The number of promoted electrons in CH₂Cl⁻ from density matrices under an energy cap

CH₂Cl⁻ has the mirror plane yz, with z pointing from C to Cl and the CH₂ bisector tilted by ω from −z towards +y. It has C–H = 1.13 Å, C–Cl = 2.00 Å, ∠HCH = 99° and ω = 80°. Ĥ is the Coulomb Hamiltonian of 10 electrons (16 more are frozen) in 8 orbitals: 2a″² 8a′² 9a′² 3a″² 10a′² of Hartree–Fock (RHF) in aug-cc-pVDZ, and the 3 virtual combinations closest to the STO-3G space. Its rounded integrals define a finite-basis problem, not the continuum one. Energies are in mEh, with totals counted from E(RHF) = −498.473 Eh. The Fock levels are 2a″ −317, 8a′ −263 (66% on Cl), 9a′ −226 (88% on Cl), 3a″ −198 (84% on Cl), 10a′ −103 (75% on C), 11a′ 516 (76% on C), 4a″ 820 (52% on C) and 12a′ 869. Percentages are uncertified weights of orbitals on sets of like atoms and, below, of vectors in excitations i → a of the RHF determinant (only the largest are listed).

ψ is the lowest of 606 ¹A′ states (in Cs), and A is the number of promoted electrons, the total occupation of the orbitals that RHF leaves empty. Operators are projected on these states. Enclose ⟨A⟩ in ψ by semidefinite programs over the 583 elements of the one- and two-electron density matrices, given the electron number N, the spin S and an upper bound U on the energy. Bounds are rounded outwards. Widths are taken from the printed bounds; other table entries, intermediate steps and diagnostics use unrounded values.

The one-electron matrix of A has the rounded eigenvalues 0 (×5), 1 (×3). Filling the unrounded ones from either end with 5 pairs gives A₋ = 0 ≤ A ≤ A₊ = 6. Every state has ⟨O†O⟩ ≥ 0 for O ~ aa (D), a†a† (Q) and a†a (G), and ⟨O†O + OO†⟩ ≥ 0 for aaa (T1) and a†aa (T2). For O ~ a†a that keep its spin and spatial symmetry, the eigenstate ψ also obeys 13 Brillouin equations ⟨[Ĥ, O]⟩ = 0 (B) and, being the lowest, stability, ⟨[O†, [Ĥ, O]]⟩ ≥ 0 (St). So ⟨A⟩ lies between the extremes of A over all density matrices that pass these tests and have ⟨Ĥ⟩ ≤ U; no gap is needed. With U = −34.01, from full CI, verified dual solutions give these intervals, whose widths are in units of 0.0552, the distance from RHF's 0 to the uncertified true 0.0552:
conditions | largest block | seconds | energy ≥ | ⟨A⟩ | width
D and occupations ≤ 2 | 21 | 0.89 | −4283 | [A₋, A₊] | 110
DQ | 21 | 1.3 | −100 | [0.00, 0.62] | 11
DQG | 34 | 3.2 | −37.9 | [0.028, 0.116] | 1.6
DQG + B | 34 | 3.2 | −37.9 | [0.028, 0.115] | 1.6
DQG + T1 + T2 | 260 | 140 | −34.063 | [0.0509, 0.0602] | 0.17
DQG + T1 + T2 + B | 260 | 130 | −34.063 | [0.0510, 0.0601] | 0.16

B removes under 3% of the DQG width. It cannot raise the energy bound, since the relaxed set is closed under orbital rotations. T1 and T2 take the distance from that bound to U from 3.89 to 0.053, for which a square-root law predicts a width of 0.088×√(0.053/3.89) ≈ 0.010; it is 0.0093. Keeping occupations between 0 and 2, DQG + B gives [0.02, 0.16] without D, [0.02, 0.20] without Q and [0.00, 0.60] without G.

On states of this N and S, with the squares O†O sorted by O's spin, the DQG certificates read, with rounded multipliers, A − 0.028 ⪰ 0.00360(U − Ĥ) + squares, whose mean in ψ includes 40% from singlet G, 26% from triplet G and 15% from singlet D; and 0.116 − A ⪰ 0.00787(U − Ĥ) + squares, whose mean in ψ includes 35% from singlet G, 21% from singlet Q and 18% from triplet G. DQG's extreme one-electron density matrices (uncertified) differ most in:
element | of A | at the minimum | in ψ | at the maximum
8a′–11a′ | 0 | 0.020 | 0.041 | 0.074
11a′ | 1 | 0.011 | 0.026 | 0.062
10a′ | 0 | 1.993 | 1.985 | 1.958
10a′–12a′ | 0 | 0.011 | 0.024 | 0.039
The minimum has |⟨[Ĥ, O]⟩| = 11 for the rotation of 8a′ into 11a′, and a violated doublet T2 condition, led by a†(2a″) a(8a′) a(11a′). The maximum has |⟨[Ĥ, O]⟩| = 19 for the rotation of 8a′ into 11a′, and a violated doublet T2 condition, led by a†(11a′) a(11a′) a(10a′).

Looser caps give these intervals, beside the extremes over genuine states under the same cap:
cap U | all ¹A′ states (uncertified) | DQG | DQG + B | DQG + B + St
none | – | [A₋, A₊] | [A₋, 5.87] | [A₋, 4.30]
0 (RHF) | [0.00, 0.26] | [A₋, 0.30] | [A₋, 0.29] | [A₋, 0.29]
−33.1 (CISD) | [0.038, 0.076] | [0.025, 0.123] | [0.025, 0.122] | [0.025, 0.122]
−34.01 (full CI) | [0.0537, 0.0567] | [0.028, 0.116] | [0.028, 0.115] | [0.028, 0.115]

With no cap, B and St leave 72% of DQG's interval, and B alone 98%. Every other configuration has A ≥ 1, so the RHF determinant has a weight of at least 0.9399 in ψ.